Planar squeezing of a spin 20: bounds from sums of squares

How closely can a spin have both S_x = 21 and S_y = 0? The mean of (S_x − 21)² + S_y² is that of H + 441. On the 41 states of S = 20, with [S_x, S_y] = iS_z,
H = S_x² + S_y² − 42 S_x.
Bound the lowest eigenvalue E.

Bounds are rounded outwards (lower ones down, upper ones up). Gaps and percentages come from the printed numbers, unless stated otherwise.

A coherent state along the unit vector n has ⟨S_x²⟩ = 390 n_x² + 10, so ⟨H⟩ = 390 n_x² + 390 n_y² − 840 n_x + 20. At n = (1, 0, 0), E ≤ −430.00. At the unrounded minimum the curvatures of ⟨H⟩/S are 3.000 and 42.00, so harmonic fluctuations would lower its −430.000 by (√42.00 − √3.000)²/4, to −435.638 (uncertified). With m the projection on the unrounded best n, the states m = 19 and 18 lie 22.5 and 46.0 above m = 20, and |⟨20|H|18⟩| ≈ 14.0. Mixing m ≥ 18 gives E ≤ −433.907, m ≥ 16 gives E ≤ −434.830, m ≥ 12 gives E ≤ −435.067 and m ≥ 4 gives E ≤ −435.072.

Berezin–Lieb. H is an integral over coherent-state projectors, which resolve the identity, of a function found by S_x → 21 n_x and S_x² → 21·21.5 n_x² − 10.5. So E is at least that function's minimum on the sphere. The function is 451.5 n_x² + 451.5 n_y² − 882 n_x − 21. Completing squares, E ≥ −21 − 441²/451.5 ≥ −451.75.

Real squares. Adding 0.02 times the Casimir S_x² + S_y² + S_z² = 420 gives H + 8.4 = 1.02 S_x² + 1.02 S_y² + 0.02 S_z² − 42 S_x. Completing each square, E ≥ −8.4 − 21²/1.02 ≥ −440.76. Equality would need the sharp values S_x ≈ 20.6, S_y = 0 and S_z = 0, against ΔS_y ΔS_z ≥ |⟨S_x⟩|/2 ≈ 10.3.

Complex squares are positive too, and bring in the commutators:
A = 1.07 S_x − 20.865, A†A = 1.1449 S_x² − 44.6511 S_x + 435.348225,
B = 0.07 S_z − 0.27 iS_y, B†B = 0.0729 S_y² + 0.0049 S_z² − 0.0189 S_x.
With 0.07 times the Casimir,
H + 29.4 = 1.07 S_x² + 1.07 S_y² + 0.07 S_z² − 42 S_x = A†A/1.07 + B†B/0.07 + r S_y² − 20.865²/1.07,
where r = 1.07 − 0.27²/0.07 ≈ 0.029 > 0. So E ≥ −29.4 − 20.865²/1.07 ≥ −436.27.

Diagonalization gives E ≤ −435.07221, which is about 5.07 below the best coherent state's −430.000. Gaps are shares of that 5.07. The ground state's unrounded moments give ⟨A†A/1.07⟩ ≈ 0.82, ⟨B†B/0.07⟩ ≈ 0.27 and ⟨r S_y²⟩ ≈ 0.099. The harmonic estimate is too low by 11%. The best sums of squares of polynomials of degree d in the spin give these bounds, beside the (uncertified) moments of their dual solutions. Each row has its own certificate, which isn't printed, so d = 1 can beat the rounded squares above.
d | operators | E ≥ | gap | ⟨S_x²⟩ | ⟨S_y²⟩ | ⟨S_z²⟩ | ⟨S_x⟩ | time
1 | 4 | −436.19547 | 22% | 379.60 | 2.50 | 37.89 | 19.48 | 20 ms
2 | 9 | −435.07338 | 0.023% | 388.28 | 3.47 | 28.26 | 19.69 | 50 ms
3 | 16 | −435.07222 | 0.00020% | 388.30 | 3.47 | 28.23 | 19.69 | 0.1 s
exact | – | −435.07222 | – | 388.30 | 3.47 | 28.23 | 19.69 | –

For other spins, with the linear terms multiplied by S/20, the energy, that scale and each method's gap are below. The row S = 20 uses the figures above, and the others unrounded ones.
S | E ≤ | scale | Berezin–Lieb | real squares | d = 1 | d = 2
5 | −25.90 | 0.901 | 615% | 185% | 66% | 0.013%
10 | −107.21 | 2.21 | 418% | 138% | 38% | 0.023%
20 | −435.07 | 5.07 | 329% | 112% | 22% | 0.023%
40 | −1751.12 | 11.1 | 291% | 96% | 13% | 0.016%
80 | −7023.60 | 23.6 | 271% | 86% | 7.4% | ≤0.01%